H₄³⁺ as a triangle with a tail, lowest π state: a two-sided bound from Temple's inequality, with the next level bounded by Sturmians

An electron moves around these fixed nuclei, with positions (x, y, z) in bohr:
  1: charge 1 at (0.43, 0, 0)
  2: charge 1 at (−1.65, 1.2, 0)
  3: charge 1 at (−1.65, −1.2, 0)
  4: charge 1 at (2.88, 0, 0)
E is the lowest level that is odd in z. In atomic units, without the constant repulsion between the nuclei, H = −∇²/2 + V, where V is the sum over the nuclei of −(charge)/(distance from the nucleus). The lowest such state is χ = z times a positive function, as it has no nodes beyond those that its symmetry forces. Since ∇²χ = 0, ∇²(χf) = χΔf, where Δf = ∇²f + 2∇χ·∇f/χ.
A variational calculation with many Gaussians gives E ≈ −1.0219 (computed). It guides the search, but the proof does not rely on it. The task is to bound E from both sides, without a basis set. Proved bounds are rounded outwards at each step, and the window comes from the printed bounds.

Let E₁ be the next level among states that are odd in z and even in y, as the lowest one is. On these states (H − E)(H − E₁) ≥ 0, as no level lies between. For a trial state with mean ⟨H⟩ < E₁ and variance σ² = ⟨H²⟩ − ⟨H⟩², that gives
  ⟨H⟩ − σ²/(E₁ − ⟨H⟩) ≤ E ≤ ⟨H⟩ (Temple's inequality).
E₁ may be replaced by a proved lower bound that is still above ⟨H⟩, but not by a variational estimate, which is too high. So first bound E₁ from below.

Let T = (k² − ∇²)/2. By the Birman–Schwinger principle, H has as many levels below −k²/2 as −kT⁻¹V has eigenvalues above k. For one nucleus of charge Z, that operator's eigenvalues are Z/n, and its eigenfunctions are the Sturmians of shell n, which are hydrogen-like orbitals that all have the exponent k. Keep the shells n ≤ N on each nucleus, and raise its other eigenvalues to Z/(N + 1). In the inner product ⟨f|T|g⟩, that gives
  −kT⁻¹V ≤ C + F,
where the number C is the sum of Z/(N + 1) over the nuclei, and F is the sum of Z(1/n − 1/(N + 1)) times the projection on each shell that is kept. F has finite rank, so its eigenvalues are those of a small matrix of the Sturmians' overlaps. These are polynomials times exponentials, such as (1 + kR) exp(−kR) for two 1s Sturmians a distance R apart. If C plus F's second largest eigenvalue on these states is at most k, then E₁ ≥ −k²/2. Each step tries one more shell on each group of nuclei, up to N = 3, and keeps the best if it gains enough. Here are the smallest such k, rounded up, as shells are added, where N is listed for the groups of nuclei {1}, {2, 3} and {4}:
  N | size of the matrix | C | k | F's two largest eigenvalues | −k²/2, rounded down
  2, 2, 2 | 3 | 1.333 | 1.51 | 0.255, 0.174 | −1.141
  3, 2, 2 | 5 | 1.250 | 1.48 | 0.324, 0.221 | −1.096
  2, 3, 2 | 6 | 1.167 | 1.39 | 0.399, 0.214 | −0.967 (kept)
  2, 2, 3 | 5 | 1.250 | 1.48 | 0.295, 0.227 | −1.096
  3, 3, 2 | 8 | 1.083 | 1.36 | 0.472, 0.268 | −0.925 (kept)
  2, 3, 3 | 8 | 1.083 | 1.36 | 0.424, 0.267 | −0.925
  3, 3, 3 | 10 | 1.000 | 1.33 | 0.502, 0.320 | −0.885 (kept)
At k = 1.33, the condition was verified in interval arithmetic, which proves E₁ ≥ −0.885.

Terms that are alike share a coefficient, and are written as sums:
  Σ is over all the nuclei
  Σ_A is over nucleus 1
  Σ_B is over nuclei 2 and 3
  Σ_C is over nucleus 4
  Σ_K is over the pairs (1, 2) and (1, 3), 2.4 apart
  Σ_L is over the pair (2, 3), 2.4 apart
  Σ_M is over the pair (1, 4), 2.4 apart
  Σ_T is over the triple (1, 2, 3)
Inside a sum, a, b and d are the electron's distances from the first, second and third nucleus. So |∇a| = 1 and Δa = 4/a, and c = ∇a·∇b is the cosine of the angle between the directions to the two nuclei. Also r² = x² + y² + z².

Now take ψ = χP, with P a combination of Slater-like functions, so that Hψ = χ(VP − ΔP/2). The variance is the mean square of Hψ/ψ − ⟨H⟩, the deviation of the local energy. The tables of regions show where that is large, but do not steer the search. Each round scans a fixed list of functions, with exponents and constants sized from the variational calculation, skipping any that are nearly combinations of those in use. Of the candidates that do not raise ⟨H⟩ too far, it keeps the one that gives the least σ². The others shown are sampled afterwards, favouring a low σ² or ⟨H⟩ but leaving out near-ties with the one kept. These rounds are only computed, and the last state is then treated rigorously.

Using the computed E, draw an exponent at random near 0.9√(−2E), and round it. Start with equal orbitals on all the nuclei, P = Σ(exp(−1.4a)).
Then ⟨H⟩ ≈ −0.9041 and σ² ≈ 0.26. Temple's correction is about 0.26/0.019 ≈ 14.

Round 1. The variance comes from these regions:
  region | probability | share of σ² | mean deviation there
  within 1 of nucleus 1 | 3% | 12% | 0.6
  within 1 of nucleus 2 or 3 | 6% | 37% | 0.9
  within 1 of nucleus 4 | 3% | 26% | 1.4
  in between | 81% | 23% | −0.12
  over 3 from every nucleus | 7% | 2% | −0.25
Some of the candidates have these Laplacians:
  f = Σ_K((b − a) exp(−1.4b)), Δf = Σ_K((−4/a + 4/b − 8.4 + 5.6a/b − 1.96a + 1.96b + 2.8c) exp(−1.4b)).
  f = Σ_C(a exp(−4a)), Δf = Σ_C((4/a − 24 + 16a) exp(−4a)).
  f = Σ_K((a + b) exp(−0.7a − 0.7b)), Δf = Σ_K((4/a − 2.8(a + b)/a + 4/b − 2.8(a + b)/b − 2.8(1 + c) + 0.98(1 + c)(a + b)) exp(−0.7a − 0.7b)).
  f = exp(−1.4√(5 + r²)), Δf = (1.96r²/(5 + r²) + 1.4r²/((5 + r²)√(5 + r²)) − 7/√(5 + r²)) exp(−1.4√(5 + r²)).
  f = Σ_K(exp(−0.7a − 0.7b)/(a + b)), Δf = Σ_K((−2.8/(a(a + b)) − 2.8/(b(a + b)) + 0.98(1 + c)/(a + b) − 4/(a(a + b)²) − 4/(b(a + b)²) + 2.8(1 + c)/(a + b)² + 4(1 + c)/(a + b)³) exp(−0.7a − 0.7b)).
With the coefficients that minimize σ² for each of the 90 candidates, the results include:
  function | its coefficient | ⟨H⟩ | σ²
  Σ_K((b − a) exp(−1.4b)) | 0.29 | −0.9355 | 0.166
  Σ_C(a exp(−4a)) | −2.8 | −0.9229 | 0.220
  Σ_K((a + b) exp(−0.7a − 0.7b)) | 3.1 | −1.0133 | 0.00709
  exp(−1.4√(5 + r²)) | 47 | −1.0139 | 0.00858
  Σ_K(exp(−0.7a − 0.7b)/(a + b)) | 6.4 | −0.9298 | 0.207
Keep Σ_K((a + b) exp(−0.7a − 0.7b)). Rounded, P = Σ(exp(−1.4a)) + 3 Σ_K((a + b) exp(−0.7a − 0.7b)).
Then ⟨H⟩ ≈ −1.013 and σ² ≈ 0.0071. Temple's correction is about 0.0071/0.13 ≈ 0.055.

Round 2. The variance comes from these regions:
  region | probability | share of σ² | mean deviation there
  within 1 of nucleus 1 | 2% | 5% | −0.11
  within 1 of nucleus 2 or 3 | 2% | 10% | −0.06
  within 1 of nucleus 4 | under 0.5% | 7% | 0.3
  in between | 78% | 70% | −0.01
  over 3 from every nucleus | 18% | 8% | 0.05
Some of the candidates have these Laplacians:
  f = Σ_K((a − b)² exp(−0.7a − 0.7b)), Δf = Σ_K((8(a − b)/a − 2.8(a − b)²/a − 8(a − b)/b − 2.8(a − b)²/b + 4(1 − c) + 0.98(1 + c)(a − b)²) exp(−0.7a − 0.7b)).
  f = exp(−2√(10 + r²)), Δf = (4r²/(10 + r²) + 2r²/((10 + r²)√(10 + r²)) − 10/√(10 + r²)) exp(−2√(10 + r²)).
  f = Σ_M((a − b) exp(−1.4a)), Δf = Σ_M((4/a − 4/b − 8.4 + 5.6b/a + 1.96a − 1.96b + 2.8c) exp(−1.4a)).
  f = Σ_K(exp(−0.7a − 0.7b)), Δf = Σ_K((−2.8/a − 2.8/b + 0.98(1 + c)) exp(−0.7a − 0.7b)).
  f = Σ_M(exp(−2a − 2b)), Δf = Σ_M((−8/a − 8/b + 8 + 8c) exp(−2a − 2b)).
  f = Σ_K(exp(−2a − 2b)), Δf = Σ_K((−8/a − 8/b + 8 + 8c) exp(−2a − 2b)).
With the coefficients that minimize σ² for each of the 89 candidates, the results include:
  function | its coefficient | ⟨H⟩ | σ²
  Σ_K((a − b)² exp(−0.7a − 0.7b)) | no gain (meaning under about 1%)
  exp(−2√(10 + r²)) | 500 | −1.0181 | 0.00532
  Σ_M((a − b) exp(−1.4a)) | −0.11 | −1.0134 | 0.00700
  Σ_K(exp(−0.7a − 0.7b)) | 7.8 | −1.0160 | 0.00376
  Σ_T(exp(−0.47a − 0.47b − 0.47d)) | 16 | −1.0147 | 0.00306
  Σ_M(exp(−2a − 2b)) | no gain
  Σ_K(exp(−2a − 2b)) | 39 | −1.0137 | 0.00579
Keep Σ_T(exp(−0.47a − 0.47b − 0.47d)). Rounded, P = Σ(exp(−1.4a)) + 3 Σ_K((a + b) exp(−0.7a − 0.7b)) + 16 Σ_T(exp(−0.47a − 0.47b − 0.47d)).
Then ⟨H⟩ ≈ −1.015 and σ² ≈ 0.0031. Temple's correction is about 0.0031/0.13 ≈ 0.024.

Round 3. The variance comes from these regions:
  region | probability | share of σ² | mean deviation there
  within 1 of nucleus 1 | 2% | 4% | −0.07
  within 1 of nucleus 2 or 3 | 3% | 2% | 0.029
  within 1 of nucleus 4 | under 0.5% | 7% | 0.14
  in between | 80% | 82% | within ±0.005
  over 3 from every nucleus | 15% | 5% | 0.014
Some of the candidates have these Laplacians:
  f = Σ_M(exp(−0.7a − 0.7b)), Δf = Σ_M((−2.8/a − 2.8/b + 0.98(1 + c)) exp(−0.7a − 0.7b)).
  f = Σ_A(a² exp(−1.4a)), Δf = Σ_A((10 − 11.2a + 1.96a²) exp(−1.4a)).
  f = z² exp(−1.4√(5 + r²))/(5 + r²), Δf = (6/(5 + r²) − 12.6z²/((5 + r²)√(5 + r²)) − 18z²/(5 + r²)² + 1.96r²z²/(5 + r²)² + 7r²z²/((5 + r²)²√(5 + r²)) + 8r²z²/(5 + r²)³) exp(−1.4√(5 + r²)).
  f = Σ_L((a² − b²) exp(−4a) + (b² − a²) exp(−4b)), Δf = Σ_L((−32a + 16b²/a + 16a² − 16b² + 16bc) exp(−4a) + (16a²/b − 32b − 16a² + 16ac + 16b²) exp(−4b)).
  f = x exp(−2√(10 + r²)), Δf = (4r²x/(10 + r²) + 2r²x/((10 + r²)√(10 + r²)) − 14x/√(10 + r²)) exp(−2√(10 + r²)).
With the coefficients that minimize σ² for each of the 88 candidates, the results include:
  function | its coefficient | ⟨H⟩ | σ²
  Σ_M(exp(−0.7a − 0.7b)) | 12 | −1.0199 | 0.00134
  Σ_A(a² exp(−1.4a)) | no gain
  Σ_K(exp(−0.7a − 0.7b)) | 2.6 | −1.0152 | 0.00290
  z² exp(−1.4√(5 + r²))/(5 + r²) | −10 | −1.0146 | 0.00293
  Σ_L((a² − b²) exp(−4a) + (b² − a²) exp(−4b)) | no gain
  x exp(−2√(10 + r²)) | 500 | −1.0202 | 0.00120
Keep x exp(−2√(10 + r²)). Rounded, P = Σ(exp(−1.4a)) + 4 Σ_K((a + b) exp(−0.7a − 0.7b)) + 25 Σ_T(exp(−0.47a − 0.47b − 0.47d)) + 500x exp(−2√(10 + r²)).
Then ⟨H⟩ ≈ −1.0201 and σ² ≈ 0.0012. Temple's correction is about 0.0012/0.14 ≈ 0.0086.

Round 4. The variance comes from these regions:
  region | probability | share of σ² | mean deviation there
  within 1 of nucleus 1 | 2% | 9% | −0.06
  within 1 of nucleus 2 or 3 | 3% | 6% | 0.03
  within 1 of nucleus 4 | under 0.5% | 8% | −0.15
  in between | 80% | 66% | −0.003
  over 3 from every nucleus | 15% | 11% | 0.019
Some of the candidates have these Laplacians:
  f = Σ_M(exp(−1.4a − 0.7b)), Δf = Σ_M((−5.6/a − 2.8/b + 2.45 + 1.96c) exp(−1.4a − 0.7b)).
  f = exp(−2√(5 + r²)), Δf = (4r²/(5 + r²) + 2r²/((5 + r²)√(5 + r²)) − 10/√(5 + r²)) exp(−2√(5 + r²)).
  f = Σ_M(exp(−1.4a)/(2 + b)), Δf = Σ_M((−5.6/(a(2 + b)) + 1.96/(2 + b) − 4/(b(2 + b)²) + 2.8c/(2 + b)² + 2/(2 + b)³) exp(−1.4a)).
  f = Σ_M(exp(−0.7a − 0.7b)/(a + b)), Δf = Σ_M((−2.8/(a(a + b)) − 2.8/(b(a + b)) + 0.98(1 + c)/(a + b) − 4/(a(a + b)²) − 4/(b(a + b)²) + 2.8(1 + c)/(a + b)² + 4(1 + c)/(a + b)³) exp(−0.7a − 0.7b)).
  f = Σ_A(a exp(−2a)), Δf = Σ_A((4/a − 12 + 4a) exp(−2a)).
With the coefficients that minimize σ² for each of the 87 candidates, the results include:
  function | its coefficient | ⟨H⟩ | σ²
  Σ_M(exp(−1.4a − 0.7b)) | 5.2 | −1.02041 | 8.83×10⁻⁴
  exp(−2√(5 + r²)) | 25 | −1.02039 | 0.00114
  Σ_M(exp(−1.4a)/(2 + b)) | 3.8 | −1.02033 | 0.00101
  Σ_M(exp(−0.7a − 0.7b)/(a + b)) | 10 | −1.02080 | 7.35×10⁻⁴
  Σ_A(a exp(−2a)) | 0.67 | −1.02028 | 0.00116
  Σ_M(exp(−0.7a − 0.7b)) | 8.1 | −1.02140 | 4.45×10⁻⁴
Keep Σ_M(exp(−0.7a − 0.7b)). Rounded, P = Σ(exp(−1.4a)) + 5.5 Σ_K((a + b) exp(−0.7a − 0.7b)) + 40 Σ_T(exp(−0.47a − 0.47b − 0.47d)) + 600x exp(−2√(10 + r²)) + 8 Σ_M(exp(−0.7a − 0.7b)).
Then ⟨H⟩ ≈ −1.0214 and σ² ≈ 4.5×10⁻⁴. Temple's correction is about 4.5×10⁻⁴/0.14 ≈ 0.0032.

Round 5. The variance comes from these regions:
  region | probability | share of σ² | mean deviation there
  within 1 of nucleus 1 | 3% | 10% | −0.032
  within 1 of nucleus 2 or 3 | 2% | 7% | 0.004
  within 1 of nucleus 4 | under 0.5% | 11% | 0.09
  in between | 81% | 53% | −0.001
  over 3 from every nucleus | 14% | 19% | 0.010
Some of the candidates have these Laplacians:
  f = Σ_B(a² exp(−1.4a)), Δf = Σ_B((10 − 11.2a + 1.96a²) exp(−1.4a)).
  f = z² exp(−2√(10 + r²)), Δf = (6 + 4r²z²/(10 + r²) + 2r²z²/((10 + r²)√(10 + r²)) − 18z²/√(10 + r²)) exp(−2√(10 + r²)).
  f = Σ_L(ab exp(−2a − 2b)), Δf = Σ_L((4a/b + 4b/a − 12a − 12b + 2c + 8ab − 4ac − 4bc + 8abc) exp(−2a − 2b)).
With the coefficients that minimize σ² for each of the 86 candidates, the results include:
  function | its coefficient | ⟨H⟩ | σ²
  Σ_K(exp(−0.7a − 0.7b)) | 5.4 | −1.02149 | 2.99×10⁻⁴
  exp(−1.4√(5 + r²)) | 13 | −1.02155 | 4.12×10⁻⁴
  Σ_B(a² exp(−1.4a)) | −0.30 | −1.02161 | 3.55×10⁻⁴
  z² exp(−2√(10 + r²)) | no gain
  Σ_L(ab exp(−2a − 2b)) | −43 | −1.02152 | 3.22×10⁻⁴
Keep Σ_K(exp(−0.7a − 0.7b)). Rounded, P = Σ(exp(−1.4a)) + 7 Σ_K((a + b) exp(−0.7a − 0.7b)) + 40 Σ_T(exp(−0.47a − 0.47b − 0.47d)) + 700x exp(−2√(10 + r²)) + 11 Σ_M(exp(−0.7a − 0.7b)) + 5 Σ_K(exp(−0.7a − 0.7b)).
Then ⟨H⟩ ≈ −1.0215 and σ² ≈ 3.1×10⁻⁴. Temple's correction is about 3.1×10⁻⁴/0.14 ≈ 0.0022.
One more round still finds a gain, but only five rounds were planned, so stop here.

For the last state kept, integration with interval arithmetic on boxes, with separate bounds at the nuclei and far away, gives −1.02164 ≤ ⟨H⟩ ≤ −1.02131 and σ² ≤ 3.14×10⁻⁴. Temple's correction is at most 3.14×10⁻⁴/0.136 ≤ 0.00231, which proves −1.02395 ≤ E ≤ −1.02131, a window of 0.0026.